Anticommutation bounds for Ising bonds with mixed axes in a field on a tube of 4 stacked triangles

With Pauli matrices X, Y, Z on 12 sites, H is the sum of
−XᵢXⱼ on i–j = 1–2, 1–3, 1–4, 2–3, 2–5, 3–6, 7–10, 8–11, 9–12, 10–11, 10–12, 11–12
−ZᵢZⱼ on i–j = 4–5, 4–6, 4–7, 5–6, 5–8, 6–9, 7–8, 7–9, 8–9
−Zᵢ on every site
Bound its lowest eigenvalue E₀.

Bounds, including those on the stars' eigenvalues, are rounded outwards (lower ones down, upper ones up). Percentages come from the printed bounds.

The 33 terms alone give E₀ ≥ −33×1 = −33. If strings P anticommute in pairs, (Σ cP)² = Σ c². Split H into such groups, and add up their minima:
  −X₁X₂ − Z₁ ≥ −√2
  −X₁X₃ − Z₃ ≥ −√2
  −X₁X₄ − Z₄ ≥ −√2
  −X₂X₃ − Z₂ ≥ −√2
  −X₂X₅ − Z₅ ≥ −√2
  −X₃X₆ − Z₆ ≥ −√2
  −X₇X₁₀ − Z₇ ≥ −√2
  −X₈X₁₁ − Z₈ ≥ −√2
  −X₉X₁₂ − Z₉ ≥ −√2
  −X₁₀X₁₁ − Z₁₀ ≥ −√2
  −X₁₀X₁₂ − Z₁₂ ≥ −√2
  −X₁₁X₁₂ − Z₁₁ ≥ −√2
  the 9 terms left, one by one, ≥ −9
So E₀ ≥ −12×√2 − 9×1 ≥ −25.971.

Halving some terms between two groups does better:
  −X₁X₂ − Z₁ ≥ −√2
  −X₁X₃ − Z₃ ≥ −√2
  −0.5X₁X₄ − Z₄Z₅ ≥ −√1.25
  −0.5X₁X₄ − Z₄ ≥ −√1.25
  −X₂X₃ − Z₂ ≥ −√2
  −0.5X₂X₅ − Z₅Z₈ ≥ −√1.25
  −0.5X₂X₅ − Z₅ ≥ −√1.25
  −0.5X₃X₆ − Z₄Z₆ ≥ −√1.25
  −0.5X₃X₆ − Z₆ ≥ −√1.25
  −0.5X₇X₁₀ − Z₄Z₇ ≥ −√1.25
  −0.5X₇X₁₀ − Z₇Z₉ ≥ −√1.25
  −0.5X₈X₁₁ − Z₇Z₈ ≥ −√1.25
  −0.5X₈X₁₁ − Z₈ ≥ −√1.25
  −0.5X₉X₁₂ − Z₆Z₉ ≥ −√1.25
  −0.5X₉X₁₂ − Z₈Z₉ ≥ −√1.25
  −X₁₀X₁₁ − Z₁₁ ≥ −√2
  −X₁₀X₁₂ − Z₁₀ ≥ −√2
  −X₁₁X₁₂ − Z₁₂ ≥ −√2
  −Z₅Z₆ ≥ −1
  −Z₇ ≥ −1
  −Z₉ ≥ −1
So E₀ ≥ −6×√2 − 12×√1.25 − 3×1 ≥ −24.902.

Or split H into stars, each with the field on a site and half of each of its bonds. Their lowest eigenvalues are at least −1.803 for {1,2,3,10,11,12} and −2.55 for {4…9}, so E₀ ≥ −26.118.

From above, take a stabilizer state with Z₁ = Z₂ = Z₃ = Z₄ = Z₅ = Z₆ = Z₇ = Z₈ = Z₉ = Z₁₀ = Z₁₁ = Z₁₂ = +1. Then Z₄Z₅ = Z₄·Z₅ = +1, Z₄Z₆ = Z₄·Z₆ = +1, Z₄Z₇ = Z₄·Z₇ = +1, Z₅Z₆ = Z₅·Z₆ = +1, Z₅Z₈ = Z₅·Z₈ = +1, Z₆Z₉ = Z₆·Z₉ = +1, Z₇Z₈ = Z₇·Z₈ = +1, Z₇Z₉ = Z₇·Z₉ = +1 and Z₈Z₉ = Z₈·Z₉ = +1. The other 12 terms average 0, as each anticommutes with one of these (X₁X₂ with Z₁, X₁X₃ with Z₁, X₁X₄ with Z₁, X₂X₃ with Z₂, X₂X₅ with Z₂, X₃X₆ with Z₃, X₇X₁₀ with Z₇, X₈X₁₁ with Z₈, …). So E₀ ≤ −21×1 = −21.

A Lanczos vector on 4096 states certifies E₀ ≤ −23.65665. Relative to that upper bound, the groups are 5.3% off, the stars 10% and the stabilizer state 11%. A moment bound minimizes ⟨H⟩ requiring only ⟨O†O⟩ ≥ 0, for O in the span of 1 and:
  the 36 single Paulis (20 moments after symmetry): E₀ ≥ −25.253, 6.7% off
  the 33 terms, knowing only which anticommute (Lovász): E₀ ≥ −24.641, 4.2% off
  the terms, with their true products (58 moments): E₀ ≥ −23.938, 1.2% off
  + all strings on a site or bond (303 moments, 0.3 s): E₀ ≥ −23.65707, 0.0018% off
  + products of touching terms (402 moments, 1 s): E₀ ≥ −23.65672, <0.001% off
  + products of any two terms (1875 moments, 70 s): E₀ ≥ −23.65666, <0.001% off

Uncertified means of each type of term:
term | Lovász | last relaxation | a ground state
XX | 0.539 | 0.450 | 0.450
ZZ | 0.929 | 0.952 | 0.952
Z | 0.818 | 0.808 | 0.808